Relaxation rate of a facilitated spin chain with a softened constraint

In equilibrium the sites of an infinite chain independently hold 0 or 1, with probabilities 1/2 and 1/2. Site i is redrawn at rate 1 if at least one of the sets {i + 1} and {i + 2} holds only 1's, and at rate 1/100 otherwise. Bound the generator's gap Δ.

All bounds are rounded outwards (lower ones down, upper ones up). The percentage width comes from the printed bounds, as does the percentage after “at least”, which is rounded down.

Minus the generator is H = Σhᵢ, where hᵢ = g(1 − average over site i), and the rate g depends on the context, which is written with a dot for that site. Comparison with independent sites gives Δ ≥ 1/100.

On 2 free sites (in parentheses) between fixed ones, the nonzero blocks of H are
(00,01,10,11)00: [[2,−1,−1,0], [−1,101,0,−100], [−1,0,2,−1], [0,−100,−1,101]]/200, characteristic polynomial x(100x − 1)(20000x² − 20400x + 301), eigenvalues 0, 1/100, 0.0150, 1.01
(00,01,10,11)01: [[101,−100,−1,0], [−100,200,0,−100], [−1,0,101,−100], [0,−100,−100,200]]/200, characteristic polynomial x(x − 1)(200x² − 402x + 103), eigenvalues 0, 0.301, 1, 1.71
(00,01,10,11)10 (and 1 more with this spectrum): [[2,−1,−1,0], [−1,2,0,−1], [−1,0,2,−1], [0,−1,−1,2]]/2, eigenvalues 0, 1 (×2), 2

On 3 free sites, the slowest blocks of H are
(000,001,010,011,100,101,110,111)00: [[3,−1,−1,0,−1,0,0,0], [−1,201,0,−100,0,−100,0,0], [−1,0,102,−1,0,0,−100,0], [0,−100,−1,201,0,0,0,−100], [−1,0,0,0,3,−1,−1,0], [0,−100,0,0,−1,201,0,−100], [0,0,−100,0,−1,0,102,−1], [0,0,0,−100,0,−100,−1,201]]/200, eigenvalues 0, 1/100, 0.0150, 0.0200, 1.00, …
(000,001,010,011,100,101,110,111)01: [[102,−100,−1,0,−1,0,0,0], [−100,300,0,−100,0,−100,0,0], [−1,0,201,−100,0,0,−100,0], [0,−100,−100,300,0,0,0,−100], [−1,0,0,0,102,−100,−1,0], [0,−100,0,0,−100,300,0,−100], [0,0,−100,0,−1,0,201,−100], [0,0,0,−100,0,−100,−100,300]]/200, eigenvalues 0, 0.301, 0.346, 1, 1.13, …

Upper bounds. A test function Σₓe^(ikx)uₓ gives Δ ≤ f/S, its Dirichlet form over its variance, per site. Below, [w] is 1 where the string w occurs and 0 elsewhere. For u = [000000] at k = 0, f sums probability × rate × |change|² over one direction of each move that contributes: 00000(1→0)00000 1/2048 × 1/200 × 36; 00000(1→0)00001 1/2048 × 1/200 × 25; 00000(1→0)0001 1/1024 × 1/200 × 16; 00000(1→0)001 1/512 × 1/200 × 9; 00000(1→0)01 1/256 × 1/2 × 4; 00000(1→0)1 1/128 × 1/2 × 1; 10000(1→0)00000 1/2048 × 1/200 × 25; 10000(1→0)00001 1/2048 × 1/200 × 16; 10000(1→0)0001 1/1024 × 1/200 × 9; 10000(1→0)001 1/512 × 1/200 × 4; 10000(1→0)01 1/256 × 1/2 × 1; 1000(1→0)00000 1/1024 × 1/200 × 16; 1000(1→0)00001 1/1024 × 1/200 × 9; 1000(1→0)0001 1/512 × 1/200 × 4; 1000(1→0)001 1/256 × 1/200 × 1; 100(1→0)00000 1/512 × 1/200 × 9; 100(1→0)00001 1/512 × 1/200 × 4; 100(1→0)0001 1/256 × 1/200 × 1; 10(1→0)00000 1/256 × 1/200 × 4; 10(1→0)00001 1/256 × 1/200 × 1; 1(1→0)00000 1/128 × 1/200 × 1. S is the Fourier sum of the covariances at all distances. The best few distinct bounds from each length of string, with k the best multiple of π/2 or π/3 for each u:
u | mean | covariance at distance 0, 1, … | k | S | f | Δ ≤
[0] | 1/2 | 1/4 | 0 | 1/4 | 301/1600 | 301/400
[00] | 1/4 | 3/16, 1/16 | 0 | 5/16 | 141/640 | 141/200
[01] | 1/4 | 3/16, −1/16 | π | 5/16 | 1101/3200 | 1.11
[000] | 1/8 | 7/64, 3/64, 1/64 | 0 | 15/64 | 143/1280 | 143/300
[100] | 1/8 | 7/64, −1/64, −1/64 | π/2 | 9/64 | 509/6400 | 509/900
[0000] | 1/16 | 15/256, 7/256, 3/256, 1/256 | 0 | 37/256 | 363/6400 | 363/925
[00000] | 1/32 | 31/1024, 15/1024, 7/1024, 3/1024, … | 0 | 83/1024 | 59/2048 | 59/166
[000000] | 1/64 | 63/4096, 31/4096, 15/4096, 7/4096, … | 0 | 177/4096 | 0.01463 | 0.339
Optimizing u on 2, 3, 7, 9 sites (2, 4, 64, 256 parameters, 0.5 s) gives Δ ≤ 0.679, 0.447, 0.271, 0.246.

Lower bounds. Let εₘ be the least nonzero level of m consecutive terms with the worst fixed boundary. Terms more than 2 apart commute, so their products are ≥ 0, and ‖h‖ ≤ 1. Squaring the block and adding its translates, as Knabe did, then gives Δ ≥ (mεₘ − 2²)/(m − 2), which no length below makes positive. More flexibly, a semidefinite program makes Σᵢⱼhᵢhⱼ/(m − |i − j|) − γΣhᵢ/m + Y⊗1 − 1⊗Y ≥ 0 on the block, where Y acts on the excited states of m − 1 terms, within each class of strings that they connect. Over all translates Y cancels and only distant products are missing, so H² ≥ γH and Δ ≥ γ.
m | largest matrix | εₘ ≥ | that boundary | unknowns in Y | γ | seconds
3 | 8 | 1/100 | …00 | 24 | fails (≈ −0.12) | 0.02
4 | 16 | 1/100 | …00 | 112 | 0.0334 | 0.05
5 | 32 | 1/100 | …00 | 480 | 0.0444 | 0.1
6 | 64 | 1/100 | …00 | 1984 | 0.0544 | 3
7 | 128 | 0.0099999 | …00 | 8064 | 0.0643 | 100
8 | 256 | 0.0099999 | …00 | – | not run | 0.2

What mattered at m = 6. Each version of that inequality is limited by a worst block state (uncertified), whose products at distance 0, 1, … add up to about the best γ, in units of its energy. With Y = 0 it has ≈0, 18, 10, 31, 13, 28% of its energy on successive terms, whereas Y forces equal shares.
version | % of its energy in the leading contexts | products by distance | γ
Y = 0 | ·01: 69, ·10: 18, ·00: 7, ·11: 6 | 0.9255, −0.1695, −0.8399, 0.0447, 0.0484, ≈0 | 0.00924
no products beyond distance 2 | ·01: 57, ·10: 16, ·00: 15, ·11: 12 | 0.8549, −0.0839, −0.7666 | 0.00445
full | ·00: 99, ·01: 1, the rest: <1 | 0.0207, 0.0056, −0.0017, 0.0101, 0.0100, 0.0098 | 0.0544

So 0.0643 ≤ Δ ≤ 0.246, a width of 74% of the upper bound. The level ε₈ ≤ 0.0100001, with ≈0, ≈0, ≈0, ≈0, ≈0, ≈0, ≈0, 100% of its energy on successive terms, lies at least 84% below Δ: the ends put it inside the bulk gap.